Proving Temple's hypothesis for ¹Σ⁺, ³Σ⁺ and ³Π in LiHe₃⁷⁺ (line, R = 1 bohr)

Two electrons move in the continuum around fixed nuclei: Li, He(1), He(2) and He(3) lie on a line in that order, with spacing R, where R = 1. In atomic units Ĥ = h₁ + h₂ + 1/r₁₂, with h = −∇²/2 − 3/r_Li − 2/r_He(1) − 2/r_He(2) − 2/r_He(3). Energies omit the nuclear repulsion, 2·4/1 + 6/1 + 4/2 + 6/2 + 6/3 = 21. The point group is C∞v, of whose rotations about the z axis only multiples of 45° are used to sort the states. In each of the sectors ¹Σ⁺ (totally symmetric), ³Σ⁺ and ³Π (transforming like x), the levels are E₀ ≤ E₁ ≤ …, with each multiplet counted once. How much repulsion must a bound on E₁ keep for Temple's inequality to bound E₀?

Bounds are rounded outwards (lower ones and ρ down, upper ones up). Gaps and widths come from the printed numbers, and the gaps are rounded up.

For a normalized ψ of K symmetrized correlated Gaussians, λ = ⟨Ĥ⟩ is an upper bound and r = (Ĥ − λ)ψ is the residual. If λ < ρ ≤ E₁, then (Ĥ − E₀)(Ĥ − ρ) ≥ 0, which gives Temple's E₀ ≥ λ − ‖r‖²/(ρ − λ). Even with half its kinetic energy, h is certified to stay above −15.5. So with T the electrons' kinetic energy and any s > 0, Ĥ + c ≥ (T + s)/2 for c = 31 + s/2. Dividing the product by Ĥ + c discounts the residual's short wavelengths, and gives the weighted bound E₀ ≥ λ − μ(ρ + c)/(ρ − λ) for a certified μ ≥ 2⟨r|(T + s)⁻¹|r⟩. Both norms are rounded up far enough to cover the rounding of λ.

The states of h below −1.98 are counted by the eigenvalues above 1 of its Birman–Schwinger kernel. Expanding that in 2024 Sturmians, with a bound on the rest, shows that eigenvalue number 27 is at most 0.976, so there are only 26: 10×σ + 5×π + 2×δ + φ. Gaussian orbitals |i⟩ approximate those, and δ + 5×σ + 3×π more, marked °, allow for correlation. Bounds on their residuals prove h ≥ Σ eᵢ|i⟩⟨i| − 1.98(1 − P), where P projects on all 39. These are the main ones used below, with their radius about the centre of charge, their mean inverse distance from each kind of centre (which shows where they sit) and their e:

orbital | √⟨r²⟩ | ⟨1/r_Li⟩ | ⟨1/r_He(1)⟩ | ⟨1/r_He(2)⟩ | ⟨1/r_He(3)⟩ | e
1σ | 1.14 | 2.22 | 1.59 | 0.76 | 0.42 | −8.622
2σ | 1.08 | 1.21 | 1.16 | 1.74 | 0.85 | −7.547
3σ | 1.31 | 1.03 | 1.41 | 1.13 | 1.24 | −6.243
4σ | 1.58 | 0.66 | 0.95 | 1.33 | 1.57 | −4.740
1π | 1.3 | 0.75 | 0.97 | 0.80 | 0.51 | −4.670
2π | 1.7 | 0.70 | 0.69 | 0.76 | 0.63 | −3.789
6σ | 2.2 | 0.78 | 0.58 | 0.51 | 0.47 | −3.183
7σ | 2.3 | 0.62 | 0.65 | 0.63 | 0.57 | −2.882
3π | 2.2 | 0.56 | 0.62 | 0.59 | 0.58 | −2.859
5π | 3.0 | 0.43 | 0.45 | 0.47 | 0.41 | −2.209
11σ° | 2.1 | 1.63 | 0.85 | 0.63 | 0.68 | −1.686
12σ° | 1.9 | 1.45 | 1.04 | 0.82 | 0.67 | −1.222

Without repulsion a configuration has its bare energy, the sum of its e. A state with an electron outside P is only known to lie above −8.622 − 1.98 = −10.602, a ceiling on every bound from these orbitals. Bazley's projection restores part of the repulsion: by Cauchy–Schwarz, 1/r₁₂ is at least the operator that is (Q r₁₂ Q)⁻¹ on a set Q of configurations and 0 elsewhere, so that replacement lowers every level. A bound is set either by an eigenvalue of the matrix inside Q or by something left outside. Q starts from the lowest two configurations. Each later step adds the lowest one outside if that holds the bound down, and otherwise the one that gains most at that step. The first few give a certificate: with their bare energies D on a diagonal and a rounded matrix M ≥ Q r₁₂ Q, completing squares in D + M⁻¹ − x leaves as many negative ones as there are eigenvalues below x. That is done with the exact M⁻¹ and shown rounded, without terms under 0.0005, and rounding M and x can leave it a little below the table's row for the same configurations. The conclusions use each table's last row, and not these short certificates. Each table also shows how far below λ the two bounds on E₀ fall with that ρ, rounded up.

¹Σ⁺ has 15·16/2 (σ⊗σ) + 8·9/2 (π⊗π) + 3·4/2 (δ⊗δ) + 1·2/2 (φ⊗φ) = 163 configurations. With K = 256 (33 s), λ = −15.997634, ‖r‖² = 0.617, s = 5, c = 33.5 and μ = 4.34×10⁻⁵.

added to Q | its bare energy | ρ set by | ρ | ρ − λ | Temple gap | weighted gap
nothing |  | 1σ 2σ | −16.169 | −0.171366 | no bound | no bound
(1σ)² | −8.622 − 8.622 = −17.244 | 1σ 2σ | −16.169 | −0.171366 | no bound | no bound
1σ 2σ | −8.622 − 7.547 = −16.169 | Q's matrix | −15.253 | 0.744634 | 0.829 | 0.001064
1σ 3σ | −8.622 − 6.243 = −14.865 | Q's matrix | −15.213 | 0.784634 | 0.787 | 0.001012
1σ 6σ | −8.622 − 3.183 = −11.805 | Q's matrix | −15.203 | 0.794634 | 0.777 | 0.001000
1σ 11σ° | −8.622 − 1.686 = −10.308 | Q's matrix | −15.192 | 0.805634 | 0.766 | 0.000987
2σ 3σ | −7.547 − 6.243 = −13.790 | Q's matrix | −15.184 | 0.813634 | 0.759 | 0.000977
all 163 |  | Q's matrix | −15.111 | 0.886634 | 0.696 | 0.000901

In this order it takes two configurations to lift ρ above λ. For the first three, with x = −15.214:

rows of M | rows of M⁻¹, to four decimals | diagonal of D + M⁻¹ − x
0.956  −0.254  0.111 | 1.1065  0.2269  −0.0016 | −0.9235
−0.254  1.235  −0.530 | 0.2269  0.9897  0.3108 | 0.0347
0.111  −0.530  1.607 | −0.0016  0.3108  0.7249 | 1.0739

The quadratic form is about 1.074(v₃ − 0.001v₁ + 0.289v₂)² − 0.924(v₁ − 0.246v₂)² + 0.0008v₂². Outside Q nothing is below (2σ)² at −15.094, so E₁ ≥ −15.214, against the table's −15.213.

³Σ⁺ has 15·14/2 (σ⊗σ) + 8·7/2 (π⊗π) + 3·2/2 (δ⊗δ) = 136 configurations. With K = 256 (32 s), λ = −15.511948, ‖r‖² = 0.648, s = 5, c = 33.5 and μ = 3.22×10⁻⁵.

added to Q | its bare energy | ρ set by | ρ | ρ − λ | Temple gap | weighted gap
nothing |  | 1σ 3σ | −14.865 | 0.646948 | 1.01 | 0.000928
1σ 2σ | −8.622 − 7.547 = −16.169 | 1σ 3σ | −14.865 | 0.646948 | 1.01 | 0.000928
1σ 3σ | −8.622 − 6.243 = −14.865 | Q's matrix | −14.256 | 1.255948 | 0.516 | 0.000494
1σ 4σ | −8.622 − 4.740 = −13.362 | Q's matrix | −14.225 | 1.286948 | 0.504 | 0.000483
2σ 4σ | −7.547 − 4.740 = −12.287 | Q's matrix | −14.219 | 1.292948 | 0.502 | 0.000481
2σ 7σ | −7.547 − 2.882 = −10.429 | Q's matrix | −14.217 | 1.294948 | 0.501 | 0.000480
2σ 12σ° | −7.547 − 1.222 = −8.769 | Q's matrix | −14.215 | 1.296948 | 0.500 | 0.000479
all 136 |  | Q's matrix | −14.185 | 1.326948 | 0.489 | 0.000469

Dropping the repulsion already gives ρ > λ. For the first three, with x = −14.226:

rows of M | rows of M⁻¹, to four decimals | diagonal of D + M⁻¹ − x
1.726  −0.351  0.111 | 0.6041  0.1214  −0.0005 | −1.3389
−0.351  1.744  −0.543 | 0.1214  0.6476  0.1600 | 0.0086
0.111  −0.543  2.114 | −0.0005  0.1600  0.5142 | 1.3782

The quadratic form is about 1.378(v₃ + 0.116v₂)² − 1.339(v₁ − 0.091v₂)² + 0.0011v₂². Outside Q nothing is below 2σ 3σ at −13.790, so E₁ ≥ −14.226, against the table's −14.225.

³Π has 15·8 (σ⊗π) + 8·3 (π⊗δ) + 3·1 (δ⊗φ) = 147 configurations. With K = 256 (57 s), λ = −12.57493, ‖r‖² = 0.496, s = 10, c = 36 and μ = 9.20×10⁻⁵. This ψ also reaches ³Φ, which Bazley's bound puts above −10.602.

added to Q | its bare energy | ρ set by | ρ | ρ − λ | Temple gap | weighted gap
nothing |  | 1σ 2π | −12.411 | 0.16393 | 3.03 | 0.01324
1σ 1π | −8.622 − 4.670 = −13.292 | 1σ 2π | −12.411 | 0.16393 | 3.03 | 0.01324
1σ 2π | −8.622 − 3.789 = −12.411 | 2σ 1π | −12.217 | 0.35793 | 1.39 | 0.00612
2σ 1π | −7.547 − 4.670 = −12.217 | Q's matrix | −11.866 | 0.70893 | 0.700 | 0.00314
1σ 5π | −8.622 − 2.209 = −10.831 | Q's matrix | −11.857 | 0.71793 | 0.691 | 0.00310
2σ 3π | −7.547 − 2.859 = −10.406 | Q's matrix | −11.850 | 0.72493 | 0.685 | 0.00307
1σ 3π | −8.622 − 2.859 = −11.481 | Q's matrix | −11.845 | 0.72993 | 0.680 | 0.00305
all 147 |  | Q's matrix | −11.813 | 0.76193 | 0.651 | 0.00293

Dropping the repulsion already gives ρ > λ. For the first three, with x = −11.867:

rows of M | rows of M⁻¹, to four decimals | diagonal of D + M⁻¹ − x
1.572  −0.293  0.043 | 0.6549  0.1000  −0.0058 | −0.7701
−0.293  1.909  −0.187 | 0.1000  0.5450  0.0599 | 0.0010
0.043  −0.187  1.631 | −0.0058  0.0599  0.6201 | 0.2701

The quadratic form is about −0.770(v₁ − 0.130v₂ + 0.008v₃)² + 0.270(v₃ + 0.219v₂)² + 0.0011v₂². Outside Q nothing is below 1σ 3π at −11.481, so E₁ ≥ −11.867, against the table's −11.866.

Below, E₀ is enclosed by λ and the smallest gap. Separate Ritz calculations bound E₁ from above. The width of E₀'s enclosure is given relative to the ionization energy (the ion's ground energy, from a separate trial function, less this level's upper bound: −8.612 + 15.997 = 7.385 for ¹Σ⁺, −8.612 + 15.511 = 6.899 for ³Σ⁺, −8.612 + 12.574 = 3.962 for ³Π).

sector | leading configurations of E₀ → E₁ (uncertified) | E₀ | width | E₁ | E₁ − E₀
¹Σ⁺ | (1σ)² (86%) → 1σ 2σ (75%) | [−15.998535, −15.997634] | 0.012% | [−15.111, −15.032] | [0.886, 0.967]
³Σ⁺ | 1σ 2σ (98%) → 1σ 3σ (96%) | [−15.512417, −15.511948] | 0.0068% | [−14.185, −14.157] | [1.326, 1.356]
³Π | 1σ 1π (96%) → 1σ 2π (89%) | [−12.57786, −12.57493] | 0.074% | [−11.813, −11.787] | [0.761, 0.791]

The second Ritz value of ψ's Gaussians, −11.771 in ³Π, is above E₁ and would be a false ρ. The lowest triplet is ³Σ⁺, as the same methods give ³Π ≥ −12.57786, ³Δ ≥ −11.108 and at least −10.602 in every other sector.